The spin of six strongly repelling electrons on a seven-site cluster with 16 bonds

The seven sites have one orbital each, and the 16 bonds are 1–2–…–7, 1–4, 1–6, 1–7, 2–4, 2–5, 2–6, 2–7, 3–6, 4–6 and 4–7. The Hamiltonian is H = −t Σ hᵢⱼ + U Σ nᵢ↑nᵢ↓, where hᵢⱼ = Σσ (c†ᵢσ cⱼσ + h.c.) hops along a bond. Here t = −1, so energies are in units of |t|.

This finite Hubbard model holds six electrons, and E(S) is its lowest energy with total spin S. Which spin does the ground state have at large U, and from which U on can that be proved?

Each U that suffices for the proof is rounded up, as are bounds marked ≤, and any U up to which a trial state wins is rounded down. Ratios and percentages come from the printed numbers.

The one-electron levels are −2.3478, −1 (three times), 0, 0.5305 and 4.8173. The fully polarized state fills the lowest six, for an energy of −4.8173 at any U. There is one hole, and the product of the matrix elements −t is positive around every loop, so Nagaoka's theorem puts that state among the lowest at U = ∞. Let T be the hopping, P project on states with no doubly occupied site, and Q = 1 − P. At U = ∞ only PTP is left.

S | multiplets in P | in Q | lowest of T | lowest of PTP
0 | 35 | 455 | −8.6956 | −3.4142
1 | 63 | 525 | −8.6956 | −4.2315
2 | 35 | 105 | −7.6956 | −4.5616
3 | 7 | 0 | −4.8173 | −4.8173

The septet wins at U = ∞, and since that state feels no repulsion, its energy E* ≈ −4.8173 is an upper bound at every U. For another spin, let γ be the height of PTP above E*, and κ the depth of T below E*, so that Q(H − E*)Q ≥ U − κ. With B = QTP, the Schur complement shows that this spin lies above E* once U > κ + ‖B(PTP − E*)⁻¹B†‖, and more crudely once U > κ + ‖B‖²/γ. For S = 2 the crude value is about 2.8783 + 20.00/0.2557. Keeping all of QHQ gives the exact U at which the spin passes E*. Each value is rounded up and verified (0.3 s in all), and covers every larger U.

S | κ | γ | ‖B‖² | U that suffices: crude | with the resolvent | with all of QHQ
0 | 3.8783 | 1.4031 | 28.94 | 24.6 | 15.7 | 8.92
1 | 3.8783 | 0.5858 | 28.00 | 51.7 | 21.6 | 15.6
2 | 2.8783 | 0.2557 | 20.00 | 81.1 | 22.9 | 18.2

So the ground state is a septet for every U ≥ 18.2. The crude test asks for 4.5 times that, and the resolvent for 1.26 times. Trial states show where full polarization fails. Moving the top electron to the lowest orbital with its spin reversed gains 2.8783, and costs U times the double occupancy Σ⟨nᵢ↑⟩⟨nᵢ↓⟩ = 2×0.6020×0.1020 + 3×0.7937×0.1270 + 2×0.7074×0.2074 ≈ 0.719. A Gutzwiller factor g on the doubly occupied amplitudes trades one for the other.

g | ⟨T⟩ − E* ≤ | double occupancy ≤ | beats E* for U <
1 | −2.8783 | 0.71881 | 4.00
0.7 | −2.7049 | 0.55606 | 4.86
0.5 | −2.2164 | 0.38990 | 5.68
0.3 | −1.1497 | 0.18704 | 6.14
0.2 | −0.3588 | 0.09277 | 3.86
0.1 | 0.5489 | 0.02493 | never

The best state with one reversed spin beats E* up to U = 18.1. The threshold for full polarization therefore lies between 18.1 and 18.2. The table's best Gutzwiller state gets to 34% of the latter. Uncertified values of E(S) − E*, for the spins that depend on U, are:

U | S = 0 | S = 1 | S = 2
0.5 | −3.243 | −3.343 | −2.530
1 | −2.642 | −2.851 | −2.208
2 | −1.714 | −2.014 | −1.653
5 | −0.687 | −0.893 | −0.700
10 | 0.123 | −0.283 | −0.216
20 | 0.707 | 0.121 | 0.023
50 | 1.115 | 0.394 | 0.160

Other electron numbers N < 7 go the same way.

N | E* | other S | κ | γ | ‖B‖² | U with the resolvent | with all of QHQ
2 | −4.0507 (S = 0) | 1 | −0.7029 | 0.7029 | 0.00 | 0 | 0
3 | −4.8028 (S = 1/2) | 3/2 | −0.4550 | 0.4550 | 0.00 | 0 | 0
4 | −5.4664 (S = 1) | 0 | 1.2292 | 0.1781 | 25.74 | 23.7 | 19.2
4 | the same | 2 | −0.1186 | 0.1186 | 0.00 | 0 | 0
5 | −5.3478 (S = 5/2) | 1/2 | 2.3478 | 0.4323 | 27.19 | 18.1 | 12.9
5 | the same | 3/2 | 2.3478 | 0.3087 | 24.00 | 28.3 | 23.8